Raising a lower bound with T1 and T2 operators, a few at a time: one N–H σ bond and one N–O σ bond of hydroxylamine with the three bonds at N each 40° out of plane

Hydroxylamine (H₃NO, SMILES NO), with the three bonds at N each 40° out of plane. Bond lengths in Å: N–O 1.43; N–H3 1.02. We keep 4 electrons in 4 localized RHF/6-31G* orbitals, and freeze the other 14. Filled in the mean field: 1 = σ(N–O), 2 = σ(N–H3). Empty: 3 = σ*(N–O), 4 = σ*(N–H3).

Let a_p and b_p remove an up and a down electron from orbital p, and E_pq = a_p†a_q + b_p†b_q. Then H = Σ h_pq E_pq + ½ Σ (pq|rs) (E_pq E_rs − δ_qr E_ps) is defined by these rounded integrals, with h_pq = h_qp and (pq|rs) = (qp|rs) = (rs|pq). Any others are set to zero. That can drop small repulsion integrals. With that and the rounding, this H is only a model of the active space. Energies are in millihartree.
h11 = −2526, h22 = −2480, h33 = −1722, h44 = −1471, h12 = −224, h13 = −146, h14 = −44, h23 = −85, h24 = −195, h34 = −12
(11|11) = 760, (11|22) = 469, (11|33) = 685, (11|44) = 434, (22|22) = 766, (22|33) = 504, (22|44) = 674, (33|33) = 690, (33|44) = 469, (44|44) = 656
(12|12) = 20, (13|13) = 200, (14|14) = 12, (23|23) = 25, (24|24) = 172, (34|34) = 19
(11|12) = 32, (11|13) = −56, (11|14) = 16, (11|23) = 34, (11|24) = 83, (11|34) = 14, (22|12) = 26, (22|13) = 112, (22|14) = 15, (22|23) = 23, (22|24) = 42, (22|34) = 11, (33|12) = 21, (33|13) = 4, (33|14) = 10, (33|23) = 23, (33|24) = 116, (33|34) = 7, (44|12) = 17, (44|13) = 100, (44|14) = 10, (44|23) = 14, (44|24) = −2, (44|34) = 6
(12|13) = 5, (12|14) = 12, (12|23) = 20, (12|24) = 2, (12|34) = 16, (13|14) = 2, (13|23) = −2, (13|24) = 60, (14|23) = 14, (14|24) = −2, (14|34) = 14, (23|24) = 2, (23|34) = 20, (24|34) = −2

E₀ is the lowest energy of this finite-basis H for N↑ = 2 up and N↓ = 2 down electrons. Write u_p = a_p†a_p and d_p = b_p†b_p for the occupations. ⟨H⟩ is linear in the moments, the expectation values of normal-ordered products, which make up the reduced density matrices (RDMs). As H is real, we can take the state to be real, so that a product and its adjoint have the same moment. We also average every state over exchanging up and down, so that ⟨d1⟩ = ⟨u1⟩ and so on. Minimizing ⟨H⟩ over all values of the moments that meet a chosen set of necessary conditions is a semidefinite program, and gives a lower bound (the variational 2-RDM method, or bootstrap).

The N-representability conditions that we impose are:
- Sum rules: ⟨(N↑ − 2)X⟩ = ⟨(N↓ − 2)X⟩ = 0, where X is 1, a_p†a_q or b_p†b_q.
- The square O†O has ⟨O†O⟩ ≥ 0 for every real combination O of the operators in a chosen basis, so that their moment matrix ⟨A†B⟩ is positive semidefinite. It has a block for each way of changing N↑ and N↓, up to exchanging them: a†a (with b†b and 1), a†b, aa, ba, a†a†, a†b†, a and a†. Complete blocks give the P (pair), Q (hole pair) and G (particle–hole) conditions.

For a cubic operator O, the three-body terms cancel in the anticommutator {O†, O} = O†O + OO†, which we take as its square. So ⟨{O†, O}⟩ ≥ 0 is one more condition on the same moments (Erdahl). Cubic operators in the basis get blocks of their own, with entries ⟨{A†, B}⟩. The blocks are a†aa (with b†ba) and b†aa, which if complete give the T2 condition, and aaa and baa, which give T1.

This H is small enough to diagonalize, so we do that first. To make a trial state, we take the main kets of the exact lowest state, and optimize and round their amplitudes. This trial state, which we don't normalize, gives an upper bound. In its kets, pq creates the singlet pair a_p†b_q† + a_q†b_p†, and pp creates a_p†b_p†.
ψ = 1000|11 22⟩ − 119|22 33⟩ − 95|11 44⟩ − 14|12 33⟩ + 14|12 34⟩ − 14|13 24⟩ − 13|11 33⟩ + 13|33 44⟩ − 9|12 44⟩ + 7|13 22⟩ − 6|11 24⟩ − 5|22 44⟩ + 4|11 34⟩ + 4|24 33⟩ + 3|22 34⟩
Its energy is U ≈ −6695.685, and its correlation energy, counted from its first ket, is 46. The orbitals hold 1.97, 1.98, 0.03 and 0.02 electrons. By the gap we mean U minus the lower bound, and by a gain or loss a rise or fall of the lower bound. We also use E₀ to judge our progress and decide when to stop.

We start with every linear and quadratic operator in the basis. The bound is then −6697.130.

At each step we look for single operators or small groups that would rule out the current minimizer, and shortlist them, mainly by cheap estimates that use ψ. We try each candidate by solving again, and keep the one that raises the bound most per operator. Those that we show or work through are picked afterwards: the winner, and a sample that favours large gains and violations. Choices are made before rounding, and ties or very near ties are broken arbitrarily. Gains, losses and computed bounds follow from the rounded gaps, so a very small gain or loss shows as zero. Moments, matrix entries, weights and other diagnostics are each rounded from unrounded values, so they can disagree in the last digits, or show as zero when small. Numbers are computed in floating point unless they are called proved. Proved bounds are rounded outwards, and the windows between them come from the printed numbers, as do percentages. By the minimizer we mean the optimal moments, taken near their analytic centre if they aren't unique.

In tables, O combines the new operators, and perhaps some already in the basis, so that its square has a negative average at the minimizer.

Steps 1 to 3, showing only what we keep:
step | gap | add | O | ⟨{O†, O}⟩ | in ψ | gain
1 | 1.445 | b3†a3a1, b4†a3a2 | b3†a3a1 − 0.2 b4†a3a2 | −0.00088 | 0.00012 | 0.329
2 | 1.116 | b3†a4a2 | b3†a4a2 + 0.1 b4†a3a2 | −0.00030 | 0.00028 | 0.094
3 | 1.022 | b2†a4a3 | b3†a4a2 − 0.02 b2†a4a3 | −0.00033 | 0.00034 | 0.098

The dual solution is a certificate: it writes ⟨H⟩ as the bound plus nonnegative terms, such as weighted squares. A term's slack is its value in ψ, so the slacks add up to the gap and show where the bound, or ψ, falls short. In a tight certificate, an operator's square can therefore have a large weight only if the operator nearly annihilates ψ. A certificate's split into squares isn't unique, so squares that we quote in different places can come from different splits. If a square averages to −v at the minimizer, forcing it up to zero should raise the bound by about kv²/2, where k is its stiffness. A new operator often gains more than that, since it allows other squares too. One extra solve gives the stiffness of every square: 1/k = gᵀ(∇²Φ)⁻¹g, where g is the gradient of that average with respect to the independent moments, and Φ = −μ Σ log det is the interior-point solver's barrier, summed over the blocks and scalar inequalities, at the central path's point with μ = gap/200.

Step 4. The gap is 0.924. We try 23 candidates, and show 9.
Terms with most slack, taking at most one from each block: the square of a1†a3 + b1†b3 − 0.84 u1 + 1.61 + … with weight 277 has 0.20; the square of b3†a4a2 − 0.9 b3†a3a1 + 0.16 b4†a3a2 + … with weight 415 has 0.17; the square of a2†b2 + 0.74 a4†b4 − 0.66 a3†b3 − 0.64 a1†b3 + … with weight 31 has 0.05.
add | lowest eigenvector of the enlarged matrix | eigenvalue −v | eigenvector's square in ψ | k | kv²/2 | gain
b1†a2a1, b4†a3a1, b4†a4a2 | 0.7 b1†a2a1 − 0.6 b4†a3a1 + 0.3 b4†a4a2 + 0.2 b3†a3a1 + … | −0.00082 | 0.000040 | 230000 | 0.077 | 0.104
b1†a4a1 | b3†a3a1 − 0.1 b4†a3a2 + 0.1 b1†a4a1 − 0.03 b3†a4a2 + … | −0.000033 | 0.000050 | 3700000 | 0.002 | 0.005
b1†a4a3 | b3†a4a2 − 0.3 b3†a3a1 + 0.06 b4†a3a2 + 0.016 b1†a4a3 + … | −0.00024 | 0.00015 | 5000000 | 0.14 | 0.129
b2†a2a1 | 0.7 b2†a2a1 − 0.5 b3†a3a1 + 0.5 b3†a4a2 + … | −0.00067 | 0.00016 | 250000 | 0.056 | 0.061
b3†a3a2 | b3†a4a2 − 0.1 b3†a3a2 − 0.1 b3†a3a1 + 0.06 b4†a3a2 + … | −0.000028 | 0.00029 | 5700000 | 0.002 | 0.004
b4†a4a1 | 0.8 b4†a4a1 − 0.5 b3†a3a1 − 0.3 b3†a4a2 + 0.3 b4†a3a2 + … | −0.00065 | 0.00013 | 130000 | 0.027 | 0.028
b4†a4a2 | 0.9 b3†a4a2 + 0.5 b4†a4a2 − 0.2 b3†a3a1 + 0.09 b4†a3a2 + … | −0.00014 | 0.00025 | 460000 | 0.005 | 0.007
b4†a4a3 | 0.8 b3†a3a1 + 0.6 b4†a4a3 − 0.2 b4†a3a2 + 0.06 b3†a4a2 | −0.00016 | 0.00015 | 220000 | 0.003 | 0.005
b3a2a1, b2a4a2 | 0.7 b2a4a2 − 0.7 b3a2a1 | −0.00052 | 0.000073 | 280000 | 0.038 | 0.022
We keep b1†a4a3, which takes two electrons from σ*(N–O) and σ*(N–H3) and puts one into σ(N–O). To see why b3†a4a2 and b1†a4a3 go together, note that (b3†a4a2)†|12 33⟩ = (b1†a4a3)†|11 22⟩. These kets have amplitudes −14 and 1000 in ψ, so they cancel in the adjoint of b3†a4a2 + 0.014 b1†a4a3. Its square averages to 0.00027 in ψ, against 0.00046 for b3†a4a2 alone. The new certificate has b1†a4a3 in the square of b3†a4a2 − 0.56 b3†a3a1 + 0.11 b4†a3a2 + 0.013 b1†a4a3 + …, with weight 623.

Step 5. The gap is 0.795. We try 23 candidates.
Slack in each block or other part of the certificate, leaving out any that rounds to zero: a†a 0.47, a†b 0.06, aa 0.02, ba 0.08, a†a† 0.02, a†b† 0.06, b†aa 0.09.
As a check, we then solve for each operator not yet in block b†aa, with these gains: b1†a2a1 → 0.002; b1†a3a1 → 0.000; b1†a4a1 → 0.003; b1†a3a2 → 0.013; b1†a4a2 → 0.009; b2†a2a1 → 0.069; b2†a3a1 → 0.008; b2†a4a1 → 0.003; b2†a3a2 → 0.000; b2†a4a2 → 0.002; b3†a2a1 → 0.009; b3†a4a1 → 0.040; b3†a3a2 → 0.007; b3†a4a3 → 0.000; b4†a2a1 → 0.001; b4†a3a1 → 0.058; b4†a4a1 → 0.039; b4†a4a2 → 0.001; b4†a4a3 → 0.005.
The best of these is also the best of our candidates. We keep b2†a2a1, which takes two electrons from σ(N–O) and σ(N–H3) and puts one into σ(N–H3).

Step 6. The gap is 0.726. We try 25 candidates, and show 10.
The minimizer has ⟨u3d4⟩ = 0.0019 (0.0012 in ψ) and ⟨u2a3†a4⟩ = −0.00105 (−0.00080 in ψ; coefficient 36 in ⟨H⟩, counting every term with this moment). For A = b3†a4a2, B = b3†a3a2, C = b1†a4a3 and D = b2†a4a3,
⟨{A†, A}⟩ = ⟨u3⟩ + ⟨u2u4⟩ − ⟨u2d3⟩ − ⟨u3d4⟩ = 0.00050
⟨{A†, B}⟩ = ⟨u2a3†a4⟩ − ⟨d3a3†a4⟩ = 0.00016, ⟨{B†, B}⟩ = ⟨u3⟩ + ⟨u2u3⟩ − ⟨u2d3⟩ − ⟨u3d3⟩ = 0.00157
⟨{A†, C}⟩ = −⟨a1†b2†b3a3⟩ = −0.0120, ⟨{B†, C}⟩ = ⟨a1†b2†b4a3⟩ = −0.0312, ⟨{C†, C}⟩ = ⟨u1⟩ − ⟨u1d3⟩ − ⟨u1d4⟩ + ⟨u3u4⟩ = 0.97
⟨{A†, D}⟩ = −⟨a2†b2†b3a3⟩ = 0.0181, ⟨{B†, D}⟩ = ⟨a2†b2†b4a3⟩ = 0.0067, ⟨{C†, D}⟩ = ⟨a1†a2⟩ − ⟨d3a1†a2⟩ − ⟨d4a1†a2⟩ = 0.00, ⟨{D†, D}⟩ = ⟨u2⟩ − ⟨u2d3⟩ − ⟨u2d4⟩ + ⟨u3u4⟩ = 0.97
So O = A + 0.5B + 0.03C − 0.02D has ⟨{O†, O}⟩ = −0.00020, against 0.000072 in ψ.
Adding b3†a3a2 would give the enlarged matrix the lowest eigenvalue −0.00019, whose eigenvector's square has stiffness 570000, which suggests a gain of 0.010. It gains 0.032.
Other candidates:
add | eigenvector | −v | in ψ | k | kv²/2 | gain
b2†a3a2 | 0.8 b2†a2a1 − 0.5 b3†a4a2 + 0.3 b2†a3a2 + 0.2 b3†a3a1 + … | −0.00013 | 0.000058 | 320000 | 0.003 | 0.009
b3†a2a1 | 0.7 b2†a2a1 − 0.7 b3†a3a1 + 0.1 b3†a4a2 − 0.01 b3†a2a1 + … | −0.000089 | 0.00013 | 570000 | 0.002 | 0.014
b3†a4a1 | 0.9 b3†a4a2 − 0.4 b3†a3a1 − 0.1 b3†a4a1 + 0.08 b2†a2a1 + … | −0.00013 | 0.000040 | 4400000 | 0.037 | 0.064
b3†a4a1, b3†a3a2 | 0.9 b3†a3a2 + 0.3 b3†a4a1 + 0.1 b2†a2a1 + … | −0.00049 | 0.00011 | 200000 | 0.024 | 0.180
b3†a4a1, b3†a3a2, b4†a3a1 | 0.8 b3†a3a2 + 0.5 b4†a3a1 + 0.3 b3†a4a1 + 0.2 b2†a2a1 + … | −0.00067 | 0.00011 | 310000 | 0.070 | 0.227
b4†a3a1 | 0.7 b4†a3a1 + 0.6 b3†a4a2 + 0.4 b2†a2a1 − 0.2 b3†a3a1 + … | −0.00022 | 0.000043 | 1100000 | 0.027 | 0.075
b4†a4a1 | 0.8 b4†a4a1 − 0.4 b3†a3a1 + 0.3 b4†a3a2 + 0.3 b3†a4a2 + … | −0.00069 | 0.00010 | 200000 | 0.048 | 0.078
b4†a4a3 | 0.6 b3†a4a2 − 0.5 b4†a4a3 − 0.4 b3†a3a1 − 0.4 b2†a2a1 + … | −0.00023 | 0.000089 | 280000 | 0.007 | 0.013
b4a4a1, b4a3a2 | b4a3a2 + 0.3 b4a4a1 | −0.00047 | 0.00012 | 160000 | 0.018 | 0.036
We keep b3†a4a1 and b3†a3a2.

Step 7. The gap is 0.546. We try 23 candidates, and show 11.
Terms with most slack: the square of a1†a3 + b1†b3 − 0.44 u1 + 0.83 + … with weight 351 has 0.15; the square of b3†a3a2 + 0.59 b2†a2a1 + 0.32 b3†a4a1 − 0.14 b3†a3a1 + … with weight 339 has 0.042.
(a) For A = b1†a2a1 and B = b3†a4a1,
⟨{A†, A}⟩ = ⟨u1⟩ + ⟨u1u2⟩ − ⟨u1d1⟩ − ⟨u1d2⟩ = 0.00020
⟨{A†, B}⟩ = −⟨a1†b4†b2a3⟩ = −0.0030, ⟨{B†, B}⟩ = ⟨u3⟩ + ⟨u1u4⟩ − ⟨u1d3⟩ − ⟨u3d4⟩ = 0.022
So O = A + 0.1B has ⟨{O†, O}⟩ = −0.00018, against 0.000083 in ψ.
Adding b1†a2a1 would give eigenvalue −0.00024 and stiffness 880000, so we expect 0.025. It gains 0.041.
(b) The minimizer has ⟨a2†a4⟩ = −0.0083 (−0.0060 in ψ; coefficient −780 in ⟨H⟩) and ⟨u4⟩ = 0.0107 (0.0104 in ψ). For A = b4a2a1, B = b4a4a1 and C = b2a3a2,
⟨{A†, A}⟩ = 1 − ⟨u1⟩ − ⟨u2⟩ − ⟨u4⟩ + ⟨u1u2⟩ + ⟨u1d4⟩ + ⟨u2d4⟩ = 0.00028
⟨{A†, B}⟩ = −⟨a2†a4⟩ + ⟨u1a2†a4⟩ + ⟨d4a2†a4⟩ = 0.0019, ⟨{B†, B}⟩ = 1 − ⟨u1⟩ − 2⟨u4⟩ + ⟨u1u4⟩ + ⟨u1d4⟩ + ⟨u4d4⟩ = 0.022
⟨{A†, C}⟩ = −⟨a1†b4†b2a3⟩ = −0.0030, ⟨{B†, C}⟩ = 0, ⟨{C†, C}⟩ = 1 − 2⟨u2⟩ − ⟨u3⟩ + ⟨u2u3⟩ + ⟨u2d2⟩ + ⟨u2d3⟩ = 0.022
So O = A − 0.1B + 0.1C has ⟨{O†, O}⟩ = −0.00026, against 0.000090 in ψ.
Adding b4a2a1, b4a4a1 and b2a3a2 would give eigenvalue −0.00027 and stiffness 1000000, so we expect 0.036. They gain 0.064, though none of them helps alone.
(c) The minimizer has ⟨u3d4⟩ = 0.0019 (0.0012 in ψ) and ⟨a2†b4†b3a3⟩ = −0.0003 (0.0001 in ψ; coefficient 80 in ⟨H⟩). For A = b4†a4a3, B = b3†a4a2 and C = b4†a3a2,
⟨{A†, A}⟩ = ⟨u4⟩ + ⟨u3u4⟩ − ⟨u3d4⟩ − ⟨u4d4⟩ = 0.00028
⟨{A†, B}⟩ = −⟨a2†b4†b3a3⟩ = 0.00030, ⟨{B†, B}⟩ = ⟨u3⟩ + ⟨u2u4⟩ − ⟨u2d3⟩ − ⟨u3d4⟩ = 0.00044
⟨{A†, C}⟩ = −⟨u3a2†a4⟩ + ⟨d4a2†a4⟩ = 0.0019, ⟨{B†, C}⟩ = −⟨a3†b3†b4a4⟩ = −0.0021, ⟨{C†, C}⟩ = ⟨u4⟩ + ⟨u2u3⟩ − ⟨u2d4⟩ − ⟨u3d4⟩ = 0.022
So O = A − 0.9B − 0.2C has ⟨{O†, O}⟩ = −0.00054, against 0.00072 in ψ.
Adding b4†a4a3 would give eigenvalue −0.00052 and stiffness 470000, so we expect 0.064. It gains 0.117.
Gains from other candidates: b1†a3a1, b4†a4a1 and b4†a4a3 → 0.150; b1†a3a2 → 0.068; b2†a3a1 → 0.005; b2†a4a1 → 0.060; b4†a3a1 → 0.047; b4†a4a1 → 0.033; b4†a4a2 → 0.047; b4a3a1 and b1a4a3 → 0.006.
We keep b4†a4a3, which takes two electrons from σ*(N–O) and σ*(N–H3) and puts one into σ*(N–H3).

Step 8. The gap is 0.429. We try 23 candidates, and show 12.
Slack by part: a†a 0.236, a†b 0.057, aa 0.011, ba 0.011, a†a† 0.011, a†b† 0.027, b†aa 0.076.
(a) The minimizer has ⟨a1†b4†b1a4⟩ = −0.0008 (−0.0004 in ψ; coefficient 24 in ⟨H⟩) and ⟨u3d4⟩ = 0.0016 (0.0012 in ψ). For A = b4†a4a3 and B = b1†a3a1,
⟨{A†, A}⟩ = ⟨u4⟩ + ⟨u3u4⟩ − ⟨u3d4⟩ − ⟨u4d4⟩ = 0.00045
⟨{A†, B}⟩ = ⟨a1†b4†b1a4⟩ = −0.00083, ⟨{B†, B}⟩ = ⟨u1⟩ + ⟨u1u3⟩ − ⟨u1d1⟩ − ⟨u1d3⟩ = 0.00073
So O = A + 0.8B has ⟨{O†, O}⟩ = −0.00041, against 0.00024 in ψ.
Adding b1†a3a1 would give eigenvalue −0.00037 and stiffness 180000, so we expect 0.012. It gains 0.011.
(b) The minimizer has ⟨u3d3⟩ = 0.0149 (0.0145 in ψ) and ⟨a1†a4†a3a2⟩ = −0.00621 (−0.00588 in ψ; coefficient −176 in ⟨H⟩). For A = b3†a3a2, B = b3†a4a1 and C = b3†a2a1,
⟨{A†, A}⟩ = ⟨u3⟩ + ⟨u2u3⟩ − ⟨u2d3⟩ − ⟨u3d3⟩ = 0.00173
⟨{A†, B}⟩ = ⟨a1†a4†a3a2⟩ = −0.00621, ⟨{B†, B}⟩ = ⟨u3⟩ + ⟨u1u4⟩ − ⟨u1d3⟩ − ⟨u3d4⟩ = 0.0227
⟨{A†, C}⟩ = −⟨u2a1†a3⟩ + ⟨d3a1†a3⟩ = −0.0122, ⟨{B†, C}⟩ = ⟨u1a2†a4⟩ − ⟨d3a2†a4⟩ = −0.006, ⟨{C†, C}⟩ = ⟨u3⟩ + ⟨u1u2⟩ − ⟨u1d3⟩ − ⟨u2d3⟩ = 0.97
So O = A + 0.3B + 0.01C has ⟨{O†, O}⟩ = −0.00014, against 0.000061 in ψ.
Adding b3†a2a1 would give eigenvalue −0.00025 and stiffness 1300000, so we expect 0.041. It gains 0.108.
Gains from other candidates: b1†a2a1 → 0.037; b1†a2a1 and b4†a4a2 → 0.080; b1†a3a2 → 0.089; b2†a3a2 → 0.008; b4†a3a1 → 0.026; b4†a4a2 → 0.033; b4a2a1 and b1a4a2 → 0.004; b1a3a1, b4a3a1 and b1a4a3 → 0.011; b4a3a1, b1a3a2 and b1a4a3 → 0.010; b4a3a1 and b3a3a2 → 0.004.
We keep b3†a2a1, which takes two electrons from σ(N–O) and σ(N–H3) and puts one into σ*(N–O).

Step 9. The gap is 0.321. We try 23 candidates, and show 10.
Terms with most slack: the square of a1†a3 + b1†b3 + 0.47 a2†a4 + 0.74 + … with weight 259 has 0.10; the square of a1†b3 + 0.4 a2†b3 − 0.33 a2†b4 + 0.15 a1†b1 + … with weight 544 has 0.05.
(a) For A = b1†a2a1, B = b3†a4a1 and C = b3†a2a1,
⟨{A†, A}⟩ = ⟨u1⟩ + ⟨u1u2⟩ − ⟨u1d1⟩ − ⟨u1d2⟩ = 0.00033
⟨{A†, B}⟩ = −⟨a1†b4†b2a3⟩ = −0.00310, ⟨{B†, B}⟩ = ⟨u3⟩ + ⟨u1u4⟩ − ⟨u1d3⟩ − ⟨u3d4⟩ = 0.0229
⟨{A†, C}⟩ = ⟨a1†a3⟩ − ⟨d1a1†a3⟩ − ⟨d2a1†a3⟩ = −0.0072, ⟨{B†, C}⟩ = ⟨u1a2†a4⟩ − ⟨d3a2†a4⟩ = −0.004, ⟨{C†, C}⟩ = ⟨u3⟩ + ⟨u1u2⟩ − ⟨u1d3⟩ − ⟨u2d3⟩ = 0.97
So O = A + 0.14B + 0.01C has ⟨{O†, O}⟩ = −0.00015, against 0.000018 in ψ.
Adding b1†a2a1 would give eigenvalue −0.00027 and stiffness 960000, so we expect 0.035. It gains 0.036.
(b) The minimizer has ⟨a1†b4†b1a4⟩ = −0.00071 (−0.00038 in ψ; coefficient 24 in ⟨H⟩) and ⟨u3d4⟩ = 0.00148 (0.00116 in ψ). For A = b4†a4a3, B = b1†a3a1 and C = b3†a2a1,
⟨{A†, A}⟩ = ⟨u4⟩ + ⟨u3u4⟩ − ⟨u3d4⟩ − ⟨u4d4⟩ = 0.00043
⟨{A†, B}⟩ = ⟨a1†b4†b1a4⟩ = −0.00071, ⟨{B†, B}⟩ = ⟨u1⟩ + ⟨u1u3⟩ − ⟨u1d1⟩ − ⟨u1d3⟩ = 0.00071
⟨{A†, C}⟩ = 0, ⟨{B†, C}⟩ = −⟨a1†b2†b3a3⟩ = −0.014, ⟨{C†, C}⟩ = ⟨u3⟩ + ⟨u1u2⟩ − ⟨u1d3⟩ − ⟨u2d3⟩ = 0.97
So O = A + 0.9B + 0.01C has ⟨{O†, O}⟩ = −0.00043, against 0.00013 in ψ.
Adding b1†a3a1 would give eigenvalue −0.00034 and stiffness 380000, so we expect 0.022. It gains 0.045.
(c) The minimizer has ⟨u3⟩ = 0.0161 (0.0158 in ψ) and ⟨u4⟩ = 0.01063 (0.01036 in ψ). For A = b1a4a3 and B = b3a3a2,
⟨{A†, A}⟩ = 1 − ⟨u1⟩ − ⟨u3⟩ − ⟨u4⟩ + ⟨u1d3⟩ + ⟨u1d4⟩ + ⟨u3u4⟩ = 0.00033
⟨{A†, B}⟩ = −⟨a1†b4†b2a3⟩ = −0.00310, ⟨{B†, B}⟩ = 1 − ⟨u2⟩ − 2⟨u3⟩ + ⟨u2u3⟩ + ⟨u2d3⟩ + ⟨u3d3⟩ = 0.0229
So O = A + 0.13B has ⟨{O†, O}⟩ = −0.000089, against 0.000069 in ψ.
Adding b3a3a2 and b1a4a3 would give eigenvalue −0.000091 and stiffness 1100000, so we expect 0.005. They gain 0.004, though neither helps alone.
Gains from other candidates: b1†a3a2 → 0.010; b1†a4a2 → 0.039; b2†a3a1 → 0.022; b2†a4a1 → 0.021; b3†a4a3 → 0.026; b1a3a1, b4a3a1 and b1a4a3 → 0.011; b4a3a1 and b1a4a3 → 0.009.
We keep b1†a3a1, which takes two electrons from σ(N–O) and σ*(N–O) and puts one into σ(N–O).

Step 10. The gap is 0.276. We try 24 candidates, and show 9.
(a) The minimizer has ⟨u3d3⟩ = 0.01479 (0.01453 in ψ). For A = b1†a4a2, B = b3†a3a2, C = b1†a3a1 and D = b3†a4a1,
⟨{A†, A}⟩ = ⟨u1⟩ − ⟨u1d2⟩ − ⟨u1d4⟩ + ⟨u2u4⟩ = 0.00026
⟨{A†, B}⟩ = −⟨a1†b3†b4a3⟩ = 0.00007, ⟨{B†, B}⟩ = ⟨u3⟩ + ⟨u2u3⟩ − ⟨u2d3⟩ − ⟨u3d3⟩ = 0.00172
⟨{A†, C}⟩ = ⟨a1†a3†a4a2⟩ = −0.00035, ⟨{B†, C}⟩ = −⟨a1†b2†b1a3⟩ = 0.00013, ⟨{C†, C}⟩ = ⟨u1⟩ + ⟨u1u3⟩ − ⟨u1d1⟩ − ⟨u1d3⟩ = 0.00071
⟨{A†, D}⟩ = −⟨a1†b1†b3a2⟩ = 0.00030, ⟨{B†, D}⟩ = ⟨a1†a4†a3a2⟩ = −0.00607, ⟨{C†, D}⟩ = −⟨a1†b4†b3a3⟩ = 0.00002, ⟨{D†, D}⟩ = ⟨u3⟩ + ⟨u1u4⟩ − ⟨u1d3⟩ − ⟨u3d4⟩ = 0.0229
So O = A − B + 0.6C − 0.3D has ⟨{O†, O}⟩ = −0.00025, against 0.00011 in ψ.
Adding b1†a4a2 would give eigenvalue −0.00017 and stiffness 440000, so we expect 0.006. It gains 0.035.
(b) For A = b1†a2a1, B = b3†a4a1 and C = b3†a2a1,
⟨{A†, A}⟩ = ⟨u1⟩ + ⟨u1u2⟩ − ⟨u1d1⟩ − ⟨u1d2⟩ = 0.00033
⟨{A†, B}⟩ = −⟨a1†b4†b2a3⟩ = −0.00308, ⟨{B†, B}⟩ = ⟨u3⟩ + ⟨u1u4⟩ − ⟨u1d3⟩ − ⟨u3d4⟩ = 0.023
⟨{A†, C}⟩ = ⟨a1†a3⟩ − ⟨d1a1†a3⟩ − ⟨d2a1†a3⟩ = −0.0074, ⟨{B†, C}⟩ = ⟨u1a2†a4⟩ − ⟨d3a2†a4⟩ = −0.004, ⟨{C†, C}⟩ = ⟨u3⟩ + ⟨u1u2⟩ − ⟨u1d3⟩ − ⟨u2d3⟩ = 0.97
So O = A + 0.14B + 0.01C has ⟨{O†, O}⟩ = −0.00014, against 0.000018 in ψ.
Adding b1†a2a1 would give eigenvalue −0.00031 and stiffness 630000, so we expect 0.030. It gains 0.062.
Gains from other candidates: b1†a4a1 → 0.014; b2†a4a1 → 0.044; b3†a4a3 → 0.026; b4†a2a1 → 0.009; b3a2a1, b1a4a1 and b3a4a1 → 0.019; b3a3a2 and b1a4a3 → 0.005; b3a3a2, b1a4a3 and b2a4a3 → 0.011.
We keep b1†a2a1, which takes two electrons from σ(N–O) and σ(N–H3) and puts one into σ(N–O). The new certificate has b1†a2a1 in the square of b3†a3a2 + 0.78 b1†a2a1 + 0.75 b2†a2a1 + 0.017 b3†a3a1 + …, with weight 274, and its cross terms with b1†a2a1 supply −7.4 of the coefficient −8 of ⟨a1†b3†b2a3⟩ in ⟨H⟩.

Step 11. The gap is 0.214. We try 23 candidates.
Slack by part: a†a 0.110, a†b 0.029, ba 0.028, a†b† 0.023, b†aa 0.024.
Terms with most slack: the square of a2†a4 + b2†b4 + 0.62 a1†a3 + 0.62 b1†b3 + … with weight 274 has 0.09; the square of a1†b3 − 0.3 a2†b4 + 0.24 a1†b1 + 0.23 a2†b3 + … with weight 474 has 0.022; the square of b4a4 + 0.88 b4a3 + 0.88 b3a4 + 0.69 b3a3 + … with weight 48 has 0.018.
As a check, we then solve for each operator not yet in block b†aa, with these gains: b1†a4a1 → 0.021; b1†a3a2 → 0.017; b1†a4a2 → 0.017; b2†a3a1 → 0.011; b2†a4a1 → 0.025; b2†a3a2 → 0.012; b2†a4a2 → 0.025; b3†a4a3 → 0.020; b4†a2a1 → 0.004; b4†a3a1 → 0.016; b4†a4a1 → 0.010; b4†a4a2 → 0.016.
The best of these is also the best of our candidates. We keep b2†a4a1, which takes two electrons from σ(N–O) and σ*(N–H3) and puts one into σ(N–H3). The new certificate has b2†a4a1 in the square of b3†a3a1 − 0.69 b4†a4a3 − 0.62 b2†a2a1 − 0.11 b2†a4a1 + …, with weight 375, and its cross terms with b2†a4a1 supply 49 of the coefficient 284 of ⟨u1a2†a4⟩ in ⟨H⟩.

Step 12. The gap is 0.189. We try 22 candidates, and show 9.
(a) The minimizer has ⟨d1a2†a3⟩ = −0.0018 (0.0000 in ψ; coefficient 136 in ⟨H⟩). For A = b1†a2a1, B = b1†a3a1, C = b1†a4a1 and D = b3†a4a1,
⟨{A†, A}⟩ = ⟨u1⟩ + ⟨u1u2⟩ − ⟨u1d1⟩ − ⟨u1d2⟩ = 0.000479
⟨{A†, B}⟩ = ⟨u1a2†a3⟩ − ⟨d1a2†a3⟩ = 0.000133, ⟨{B†, B}⟩ = ⟨u1⟩ + ⟨u1u3⟩ − ⟨u1d1⟩ − ⟨u1d3⟩ = 0.00068
⟨{A†, C}⟩ = ⟨u1a2†a4⟩ − ⟨d1a2†a4⟩ = −0.000228, ⟨{B†, C}⟩ = ⟨u1a3†a4⟩ − ⟨d1a3†a4⟩ = −0.00010, ⟨{C†, C}⟩ = ⟨u1⟩ + ⟨u1u4⟩ − ⟨u1d1⟩ − ⟨u1d4⟩ = 0.00195
⟨{A†, D}⟩ = −⟨a1†b4†b2a3⟩ = −0.003030, ⟨{B†, D}⟩ = −⟨a1†b4†b3a3⟩ = 0.00000, ⟨{C†, D}⟩ = ⟨a1†a3⟩ − ⟨d1a1†a3⟩ − ⟨d4a1†a3⟩ = −0.00151, ⟨{D†, D}⟩ = ⟨u3⟩ + ⟨u1u4⟩ − ⟨u1d3⟩ − ⟨u3d4⟩ = 0.0232
So O = A − 0.2B + 0.2C + 0.14D has ⟨{O†, O}⟩ = −0.000030, against 0.000038 in ψ.
Adding b1†a4a1 would give eigenvalue −0.000083 and stiffness 2100000, so we expect 0.007. It gains 0.018.
(b) The minimizer has ⟨d3a2†a4⟩ = −0.00093 (−0.00060 in ψ; coefficient 464 in ⟨H⟩). For A = b3a2a1, B = b3a4a1 and C = b1a4a1,
⟨{A†, A}⟩ = 1 − ⟨u1⟩ − ⟨u2⟩ − ⟨u3⟩ + ⟨u1u2⟩ + ⟨u1d3⟩ + ⟨u2d3⟩ = 0.00047
⟨{A†, B}⟩ = −⟨a2†a4⟩ + ⟨u1a2†a4⟩ + ⟨d3a2†a4⟩ = −0.00032, ⟨{B†, B}⟩ = 1 − ⟨u1⟩ − ⟨u3⟩ − ⟨u4⟩ + ⟨u1u4⟩ + ⟨u1d3⟩ + ⟨u3d4⟩ = 0.0017
⟨{A†, C}⟩ = ⟨a1†b4†b2a3⟩ = 0.00303, ⟨{B†, C}⟩ = −⟨a1†a3⟩ + ⟨d1a1†a3⟩ + ⟨d4a1†a3⟩ = 0.0015, ⟨{C†, C}⟩ = 1 − 2⟨u1⟩ − ⟨u4⟩ + ⟨u1u4⟩ + ⟨u1d1⟩ + ⟨u1d4⟩ = 0.0229
So O = A + 0.3B − 0.15C has ⟨{O†, O}⟩ = −0.00010, against 0.000065 in ψ.
Adding b3a2a1, b1a4a1 and b3a4a1 would give eigenvalue −0.000085 and stiffness 1200000, so we expect 0.004. They gain 0.004, though none of them helps alone.
Gains from other candidates: b1†a3a2 → 0.018; b1†a3a2 and b3†a4a3 → 0.036; b2†a3a1 → 0.007; b2†a4a2 → 0.011; b3†a4a3 → 0.014; b4†a3a1 → 0.010; b3a2a1, b4a3a1 and b1a4a1 → 0.001.
We keep b1†a4a1, which takes two electrons from σ(N–O) and σ*(N–H3) and puts one into σ(N–O).

Step 13. The gap is 0.171. We try 19 candidates, and show 6.
add | eigenvector | −v | in ψ | k | kv²/2 | gain
b2†a3a1 | 0.7 b2†a3a1 − 0.5 b3†a3a1 + 0.2 b2†a2a1 − 0.2 b1†a4a1 + … | −0.000083 | 0.0000062 | 540000 | 0.002 | 0.010
b2†a4a2 | 0.6 b3†a3a2 − 0.6 b2†a4a2 − 0.4 b3†a4a2 − 0.3 b1†a4a1 + … | −0.000092 | 0.000015 | 420000 | 0.002 | 0.006
b3†a4a3 | 0.6 b3†a4a3 − 0.5 b4†a4a3 + 0.4 b3†a3a2 − 0.3 b3†a4a2 + … | −0.000048 | 0.000011 | 1000000 | 0.001 | 0.007
b4†a3a1 | 0.8 b4†a3a1 − 0.5 b3†a3a2 + 0.2 b4†a4a3 + 0.2 b2†a2a1 + … | −0.000066 | 0.0000058 | 1600000 | 0.003 | 0.011
b4†a4a1 | 0.7 b4†a4a1 − 0.6 b4†a4a3 − 0.2 b3†a4a2 + 0.2 b4†a3a2 + … | −0.00015 | 0.000005 | 450000 | 0.005 | 0.008
b4a2a1, b4a4a1, b4a3a2 | 0.8 b4a3a2 − 0.5 b4a2a1 + 0.2 b4a4a1 | −0.00010 | 0.000041 | 480000 | 0.002 | 0.002
We keep b4†a3a1, which takes two electrons from σ(N–O) and σ*(N–O) and puts one into σ*(N–H3). Since b4†a3a1 takes an electron from the nearly empty σ*(N–O), and its adjoint takes an electron from the nearly empty σ*(N–H3), both nearly annihilate ψ, and its square averages to only 0.0005 there. The new certificate has b4†a3a1 in the square of b3†a4a2 + 0.56 b4†a3a1 + 0.22 b2†a2a1 − 0.13 b3†a3a2 + …, with weight 860.

Step 14. The gap is 0.160. We try 17 candidates, and show 7.
Slack by part: a†a 0.081, a†b 0.017, ba 0.024, a†b† 0.016, b†aa 0.022.
Terms with most slack: the square of a2†a4 + b2†b4 + 0.63 a1†a3 + 0.63 b1†b3 + … with weight 279 has 0.067; the square of a1†b3 + 0.32 a2†b3 + 0.27 a1†b4 + 0.19 a2†b4 + … with weight 350 has 0.016.
add | eigenvector | −v | in ψ | k | kv²/2 | gain
b1†a3a2 | 0.6 b1†a3a1 + 0.6 b3†a3a1 − 0.4 b1†a2a1 + 0.2 b1†a3a2 + … | −0.000043 | 0.0000068 | 3200000 | 0.003 | 0.008
b1†a4a2 | 0.7 b1†a4a2 + 0.4 b1†a2a1 + 0.4 b3†a3a2 − 0.3 b3†a4a2 + … | −0.000062 | 0.0000009 | 920000 | 0.002 | 0.010
b2†a3a1 | 0.7 b2†a3a1 − 0.5 b3†a3a1 + 0.3 b2†a2a1 − 0.2 b4†a3a1 + … | −0.00013 | 0.000005 | 460000 | 0.004 | 0.014
b2†a3a2 | 0.6 b2†a3a2 − 0.5 b2†a2a1 + 0.4 b1†a3a1 − 0.4 b3†a3a2 + … | −0.000051 | 0.000013 | 960000 | 0.001 | 0.004
b4†a4a1 | 0.7 b4†a4a1 − 0.6 b4†a4a3 + 0.2 b4†a3a2 − 0.2 b4†a3a1 + … | −0.00010 | 0.000004 | 610000 | 0.003 | 0.009
b4†a4a2 | 0.7 b4†a4a2 + 0.6 b4†a4a3 + 0.3 b3†a3a2 + 0.1 b1†a3a1 + … | −0.000038 | 0.0000023 | 1100000 | 0.001 | 0.005
b4a2a1, b4a4a1, b4a3a2 | 0.8 b4a3a2 − 0.5 b4a2a1 + 0.2 b4a4a1 | −0.000061 | 0.000037 | 650000 | 0.001 | 0.001
We keep b2†a3a1, which takes two electrons from σ(N–O) and σ*(N–O) and puts one into σ(N–H3). Since b2†a3a1 puts an electron into the nearly full σ(N–H3), and its adjoint puts an electron into the nearly full σ(N–O), both nearly annihilate ψ, and its square averages to only 0.0002 there. The new certificate has b2†a3a1 in the square of b2†a3a1 − 0.49 b4†a3a1 − 0.39 b4†a4a3 − 0.33 b3†a4a2 + …, with weight 271, and its cross terms with b2†a3a1 supply −268 of the coefficient −780 of ⟨a2†a4⟩ in ⟨H⟩.

Step 15. The gap is 0.146. We try 13 candidates, and show 6.
add | eigenvector | −v | in ψ | k | kv²/2 | gain
b1†a4a2 | 0.7 b1†a4a2 + 0.7 b1†a2a1 − 0.2 b4†a3a1 + 0.1 b1†a4a1 + … | −0.000070 | 0.0000013 | 680000 | 0.002 | 0.008
b3†a4a3 | 0.6 b3†a3a1 − 0.6 b3†a4a3 + 0.3 b4†a4a3 − 0.2 b1†a3a1 + … | −0.000052 | 0.0000089 | 1000000 | 0.001 | 0.007
b4†a4a1 | 0.7 b4†a4a1 − 0.6 b4†a4a3 + 0.2 b4†a3a2 + 0.1 b1†a3a1 + … | −0.00012 | 0.000004 | 550000 | 0.004 | 0.010
b4†a4a2 | 0.7 b4†a4a2 − 0.4 b2†a3a1 − 0.3 b4†a4a3 − 0.2 b1†a3a1 + … | −0.000021 | 0.0000027 | 7000000 | 0.002 | 0.004
b3a2a1, b4a3a1, b1a4a1 | 0.9 b3a2a1 + 0.4 b4a3a1 − 0.1 b1a4a1 | −0.000017 | 0.000043 | 1000000 | <0.001 | 0.000
b4a2a1, b4a4a1, b4a3a2 | 0.8 b4a3a2 − 0.5 b4a2a1 + 0.2 b4a4a1 | −0.000073 | 0.000037 | 640000 | 0.002 | 0.002
We keep b4†a4a1, which takes two electrons from σ(N–O) and σ*(N–H3) and puts one into σ*(N–H3). The new certificate has b4†a4a1 in the square of b4†a4a1 + 0.52 b3†a4a2 + 0.51 b3†a3a2 + 0.27 b4†a3a2 + …, with weight 543.

Step 16. The gap is 0.136. We try 11 candidates, and show 6.
add | eigenvector | −v | in ψ | k | kv²/2 | gain
b2†a3a2 | 0.7 b4†a3a1 − 0.6 b2†a3a2 − 0.2 b1†a3a1 − 0.1 b2†a2a1 + … | −0.000033 | 0.000010 | 2200000 | 0.001 | 0.003
b2†a3a2, b3†a4a3 | 0.5 b2†a3a2 − 0.5 b3†a4a3 − 0.5 b4†a3a1 − 0.3 b4†a4a1 + … | −0.000063 | 0.0000039 | 2200000 | 0.004 | 0.011
b2†a3a2, b4†a2a1 | 0.7 b2†a3a2 − 0.6 b4†a3a1 + 0.3 b1†a4a1 − 0.2 b1†a3a1 + … | −0.000053 | 0.0000021 | 2900000 | 0.004 | 0.011
b3†a4a3 | 0.5 b3†a4a3 + 0.5 b1†a3a1 + 0.4 b4†a4a1 + 0.3 b3†a3a1 + … | −0.000038 | 0.0000058 | 4500000 | 0.003 | 0.007
b2†a4a2 | 0.5 b2†a4a2 − 0.5 b4†a4a1 + 0.3 b1†a4a1 − 0.3 b4†a3a1 + … | −0.000032 | 0.0000043 | 3400000 | 0.002 | 0.007
b4†a2a1 | 0.7 b1†a3a1 + 0.4 b4†a3a1 − 0.3 b4†a4a3 − 0.009 b4†a2a1 + … | −0.000016 | 0.0000015 | 23000000 | 0.003 | 0.003
We keep b3†a4a3, which takes two electrons from σ*(N–O) and σ*(N–H3) and puts one into σ*(N–O).

Steps 17 to 19, showing only what we keep:
step | gap | add | O | ⟨{O†, O}⟩ | in ψ | gain
17 | 0.129 | b1†a3a2 | (no short one found with round coefficients and a sizeable violation) | – | – | 0.008
18 | 0.121 | b4†a2a1 | (no short one found with round coefficients and a sizeable violation) | – | – | 0.005
19 | 0.116 | b2†a3a2 | (no short one found with round coefficients and a sizeable violation) | – | – | 0.006

With 21 operators added, the bound is −6695.795 and the gap is 0.110. We stop here, because little is left to gain in this way.

To judge what completing one block would gain, we can add up kv²/2 over the negative eigenvectors that it would have at the last minimizer:
block | lowest eigenvalue | Σ kv²/2 | gain
a†aa | −0.00044 | 0.10 | 0.083
b†aa | −0.000012 | <0.001 | 0.003
aaa | 0 | 0 | 0.000
baa | −0.000012 | <0.001 | 0.003
Completing every cubic block would leave a gap of 0.027.

The sum-of-squares certificate for the conditions that we chose, rounded to rational numbers and verified in exact arithmetic, proves E₀ ≥ −6695.796. These are some of its main squares:
weight | operator | slack
850 | a1†b1† + 0.12 a3†b3† + 0.06 a1†b2† + 0.06 a2†b1† + … | 0.013
221 | b2†b4 + 0.76 b1†b3 + 0.6 a2†a4 + 0.5 a1†a3 + … | 0.039
870 | b3†a3a1 + 0.27 b1†a3a1 − 0.19 b2†a3a2 + 0.18 b4†a4a3 + … | 0.004
635 | b1†a4a1 + 0.76 b2†a3a2 + 0.59 b4†a4a3 − 0.3 b3†a4a3 + … | 0.007
615 | b2†a3a1 − 0.35 b4†a4a3 + 0.28 b2†a3a2 − 0.24 b3†a4a3 + … | 0.001
435 | b1†a2a1 − 0.56 b4†a3a1 + 0.48 b4†a4a3 + 0.41 b3†a4a2 + … | 0.001
Note that a1†b1†|22 33⟩ = a3†b3†|11 22⟩. These kets have amplitudes −119 and 1000 in ψ, so they cancel in a1†b1† + 0.12 a3†b3†. Its square averages to 0.00007 in ψ, against 0.014 for a1†b1† alone.

With the trial state, we have proved −6695.796 ≤ E₀ ≤ −6695.685, a window of 0.111, or 0.24% of ψ's correlation energy. Our earlier diagonalization gave E₀ ≈ −6695.712, so the lower bound is off by 0.084 and the upper by 0.027.